The P–H midpoint density in phosphonium from energy bounds alone

Phosphonium, PH₄⁺, is a regular tetrahedron with twofold axes x, y and z. It has P–H = 1.41 Å. Ĥ is the Coulomb Hamiltonian of 8 electrons (10 more are frozen) in 8 orbitals: 3a₁² 2t₂⁶ of Hartree–Fock (RHF) in cc-pVDZ, and the 4 virtual combinations closest to the STO-3G space. Its rounded integrals define a finite-basis problem, not the continuum one. Energies are in mEh, with totals counted from E(RHF) = −342.785 Eh. The Fock levels are 3a₁ −1173 (63% on P), 2t₂ −831 (54% on H), 4a₁ 120 (63% on H) and 3t₂ 168 (54% on P). Percentages are uncertified weights of orbitals on sets of like atoms and, below, of vectors in excitations i → a of the RHF determinant (only the largest are listed).

ψ is the lowest of 468 ¹A states (in D₂), and A is the P–H midpoint density, the density of all electrons halfway between those nuclei, averaged over the 4 such bonds (in a₀⁻³). Operators are projected on these states. Enclose ⟨A⟩ in ψ from the concavity of the lowest energy of Ĥ + λA, using a sharp floor under the second level and these trial states, found anew at each λ in fixed orbitals: configuration interaction with at most a given number of unpaired electrons, the seniority. Bounds are rounded outwards. Widths are taken from the printed bounds; other table entries, intermediate steps and diagnostics use unrounded values.

As exceptions, the worked example's bounds on ⟨A⟩, its δ, each λ* and ratios quoted in the text come from the printed numbers. The Ritz bound U is rounded up, and Temple's L down.

Shell by shell, RHF gives 0.01085 (frozen electrons) + 2×0.02412 (3a₁) + 6×0.01877 (2t₂) ≈ 0.1717. A's spectrum lies between A₋ = 0.01 and A₊ = 0.238. With ψ as a trial state, the lowest ¹A level of Ĥ + λ(A − 0.172) obeys E₀(λ) ≤ E₀(0) + λ(⟨A⟩ − 0.172). So ⟨A⟩ is enclosed by a Ritz bound U ≥ E₀(0) and Temple's L = E − σ²/(β − E) ≤ E₀(±λ), where E and σ are a trial state's mean energy and spread. β is the second level (at λ = 0, 89% 2t₂ → 3t₂) rounded down, and is proved by an untimed Cholesky factorization after lifting the lowest state. λ is in mEh per a₀⁻³.

Seniority 2 (150 functions) has U = −18.0. At λ = 10000, L = −164.78 − 214.42²/(361 + 164.78) ≈ −252.3, so ⟨A⟩ ≥ 0.172 + (−252.3 + 18.0)/10000 ≈ 0.148. At λ = −10000, L = −128.86 − 197.90²/(634 + 128.86) > −180.3, so ⟨A⟩ ≤ 0.172 + (−18.0 + 180.3)/10000 ≈ 0.189.
λ | E | σ | β | L | ⟨A⟩
−20000 | −366.8 | 327 | 530 | −486.2 | ≤ 0.196
−10000 | −128.9 | 198 | 634 | −180.3 | ≤ 0.189
−5000 | −48.4 | 224 | 636 | −122.0 | ≤ 0.193
−2000 | −22.7 | 244 | 617 | −115.5 | ≤ 0.221
0 | −18.1 | 250 | 595 | −119.7 | –
2000 | −24.9 | 247 | 565 | −128.7 | ≥ 0.116
5000 | −57.5 | 232 | 505 | −153.1 | ≥ 0.144
10000 | −164.8 | 214 | 361 | −252.3 | ≥ 0.148
20000 | −504.2 | 413 | −110 | −936.6 | ≥ 0.126

Summed over excited states, the uncertified curvature −E₀″(0) is χ = 2×0.0214²/759 (79% 2t₂ → 3t₂) + 2×0.0221²/932 (61% 3a₁ → 4a₁) + … ≈ 2.32×10⁻⁶. If the uncertainty δ = U − L(0) = 101.7 and χ stayed constant, ±λ would give a width of 2δ/λ + χλ, which is least, 0.043, at λ* = √(203.4/(2.32×10⁻⁶)) ≈ 9400. Of the actual 0.041, rounding aside, about 58% comes from curvature, 21% from the error of U and the rest from the errors of L.

For each trial space, trying round λ in a range set by λ*, the excitation gap and A's spread, and with the width in units of 0.00116, the distance from RHF's 0.17173 to the uncertified true 0.17057:
trial | dimension | ms each | δ | λ* | best λ tried | lower | upper | width
RHF | 1 | <0.1 | 140 | 11000 | 5000, −10000 | 0.125 | 0.206 | 70
seniority 0 | 70 | 0.5 | 100 | 9300 | ±5000 | 0.135 | 0.200 | 56
seniority 2 | 150 | 1 | 100 | 9400 | ±10000 | 0.148 | 0.189 | 35
seniority 4 | 414 | 8 | 1.6 | 1200 | ±1000 | 0.1676 | 0.1735 | 5.1
seniority 6 | 454 | 10 | 1.0 | 930 | ±1000 | 0.1683 | 0.1727 | 3.8

From seniority 2 to seniority 6, δ shrinks 100-fold and the width 9.3-fold. Every interval contains the RHF value, 0.17173, so the direction of the correlation shift is not decided. Of the uncertified shift, −0.00116, changes of occupation (chiefly 3a₁ −0.014, 2t₂ −0.076, 4a₁ +0.027 and 3t₂ +0.062) supply −0.00103. The other −0.00013 is off-diagonal, A_pq times the density matrix, with its largest term from 2t₂–3t₂ (6×0.0129×(−0.00142) ≈ −0.00011).

Varying P–H, with new orbitals but λ kept near its best value above, seniority 6 gives:
P–H | RHF value | β − U | δ | λ | lower | upper
1.20 Å | 0.218 | 808 | 0.37 | ±500 | 0.2163 | 0.2189
1.41 Å | 0.1717 | 655 | 1.0 | ±1000 | 0.1683 | 0.1727
1.60 Å | 0.1421 | 521 | 2.2 | ±2000 | 0.1370 | 0.1428
1.90 Å | 0.0999 | 331 | 6.4 | ±5000 | 0.0921 | 0.0998
2.30 Å | 0.0558 | 154 | 17 | ±5000 | 0.0454 | 0.0548

So ⟨A⟩ falls at each step from 1.20 Å to 2.30 Å.